Magnetization steps of spins 1/2 on an 11-site fragment of the face-centred cubic lattice

All 11 sites have spin s = 1/2. H = Σ J Sᵢ·Sⱼ over 16 bonds:
J = 1 on 1–4, 1–6, 2–4, 2–5, 2–6, 2–7, 3–5, 3–7, 4–6, 4–8, 5–7, 5–9, 6–10, 7–11, 8–10, 9–11
Bound the lowest energy E(S) of each total spin. With M the total Sᶻ, which M are provably the ground state's in H − hM?

Bounds on E(S) are rounded outwards (lower ones down, upper ones up), and the largest ε is rounded up. Gaps, steps and percentages come from the printed numbers.

The polarized state has E(11/2) = 16×0.25 = 4. A magnon Σ uᵢS⁻ᵢ lowers this by ε if εuᵢ = Σⱼ J sⱼ(uᵢ − uⱼ). Here Σⱼ J sⱼ is 1 on {1,3,8,9,10,11} and 2 on {2,4,5,6,7}, which leads to ε(ε² − 4ε + 7/2)²(ε³ − 3ε² + 2ε − 1/4)(ε³ − 5ε² + 7ε − 11/4) = 0. The largest ε is the top root of ε³ − 5ε² + 7ε − 11/4, just under 2.9331. Magnons are bosons whose hard cores and SᶻSᶻ repulsion (J > 0) only raise the energy, so E(11/2 − k) ≥ 4 − 2.9331k, and ε is the saturation field.

For S = 5/2, split H − (17/7)M into solvable pieces, whose minima add up to a lower bound. S(A) sums the spins on the sites A, and a ⊗ b → c gives the sizes of two spins and of their sum. M′ is a piece's own M:
  (1/7) S₄·S₈ − (1/7)M′ is least at 1/2 ⊗ 1/2 → 0: (1/7)×(−3/4) − (1/7)×0 = −3/28; likewise S₅·S₉, S₆·S₁₀ and S₇·S₁₁
  S₈·S₁₀ − M′ is least at 1/2 ⊗ 1/2 → 0: −3/4 − 1×0 = −3/4; likewise S₉·S₁₁
  (9/14) S₄·S(1,8) − (27/28)M′ is least at 1/2 ⊗ 1 → 1/2: (9/14)×(−1) − (27/28)×(1/2) = −9/8; likewise S₅·S(3,9), S₆·S(1,10) and S₇·S(3,11)
  (3/14) S₄·S(2,8) − (9/28)M′ is least at 1/2 ⊗ 1 → 1/2: (3/14)×(−1) − (9/28)×(1/2) = −3/8; likewise S₅·S(2,9), S₆·S(2,10) and S₇·S(2,11)
  (1/7) S(1,4,6)² − (3/7)M′ is least at spin 1/2: (1/7)×(3/4) − (3/7)×(1/2) = −3/28; likewise S(3,5,7)²
  (5/14) S(2,4,6)² − (1/2)M′ is least at spin 1/2: (5/14)×(3/4) − (1/2)×(1/2) = 1/56; likewise S(2,5,7)²
  (1/14) S(1,2)·S(4,6) − (1/14)M′ is least at 1 ⊗ 1 → 0: (1/14)×(−2) − (1/14)×0 = −1/7; likewise S(2,3)·S(5,7)
Bonds in several pieces get their full J: 9/14 + 2/7 + 1/14 = 1 on 1–4; 5/7 + 3/14 + 1/14 = 1 on 2–4; 5/7 + 2/7 = 1 on 4–6; 9/14 + 3/14 + 1/7 = 1 on 4–8 (and bonds equivalent by symmetry). The pieces' fields total 2×27/28 + 3/7 + 1/14 = 17/7 on 1, 3; 2×1/2 + 4×9/28 + 2×1/14 = 17/7 on 2; 27/28 + 1/2 + 3/7 + 9/28 + 1/7 + 1/14 = 17/7 on 4, 5, 6, 7; 1 + 27/28 + 9/28 + 1/7 = 17/7 on 8, 9, 10, 11. Subtract the squares' s(s+1) terms, 9/4. The sum is −4×3/28 − 2×3/4 − 4×9/8 − 4×3/8 − 2×3/28 + 2×1/56 − 2×1/7 − 9/4 = −149/14, so at M = S, E(S) ≥ −149/14 + (17/7)S.

A moment bound minimizes ⟨H⟩ requiring only ⟨O†O⟩ ≥ 0 for spin polynomials O of a given degree (at degree 3, scalars and vectors on connected sites), and that S² acts as S(S+1) in the moments used. From degree 2 it also uses two facts about a sector's lowest state: ⟨[H, Sᵢ·Sⱼ×Sₖ]⟩ = 0, and ⟨[O, [H, O]]⟩ ≥ 0 for O = Σ c Sᵢ·Sⱼ. At S = 5/2 the sizes are 15 (<0.1 s), 188 (0.2 s) and 443 (0.4 s) moments. Certified bounds on E(S), with the pieces retuned for each S:
S | multiplets | magnons ≥ | pieces ≥ | degree 1 ≥ | degree 2 ≥ | degree 3 ≥ | trial ≤
9/2 | 10 | 1.066 | 1.000 | −3.808 | 1.064 | 1.066 | 1.067
7/2 | 44 | −1.867 | −2.000 | −5.767 | −1.415 | −1.415 | −1.414
5/2 | 110 | −4.800 | −4.572 | −7.151 | −3.222 | −3.056 | −3.025
3/2 | 165 | −7.733 | −6.000 | −7.946 | −4.593 | −4.560 | −4.557
1/2 | 132 | −10.666 | −6.000 | −8.130 | −4.899 | −4.797 | −4.788

Relative to the spectrum's width, about 4 + 4.788 = 8.788, the worst gaps to the trial energies are 67% for magnons (at S = 1/2), 18% for pieces (at S = 5/2), 55% for degree 1 (at S = 9/2), 2.2% for degree 2 (at S = 5/2) and 0.35% for degree 3 (at S = 5/2).

M = S is lowest wherever its trial energy − hS is below the lower bound − hS′ of every other spin S′. That proves these steps below saturation:
  M = 1/2 between h = 0 and −4.56 + 4.788 = 0.228
  M = 3/2 between h = −4.557 + 4.797 = 0.24 and −3.056 + 4.557 = 1.501
  M = 5/2 between h = −3.025 + 4.56 = 1.535 and −1.415 + 3.025 = 1.61
  M = 7/2 between h = −1.414 + 3.056 = 1.642 and 1.066 + 1.414 = 2.48
  M = 9/2 between h = 1.067 + 1.415 = 2.482 and 4 − 1.067 = 2.933
The widest of these, at 3/11 of the full M, spans 43% of the saturation field.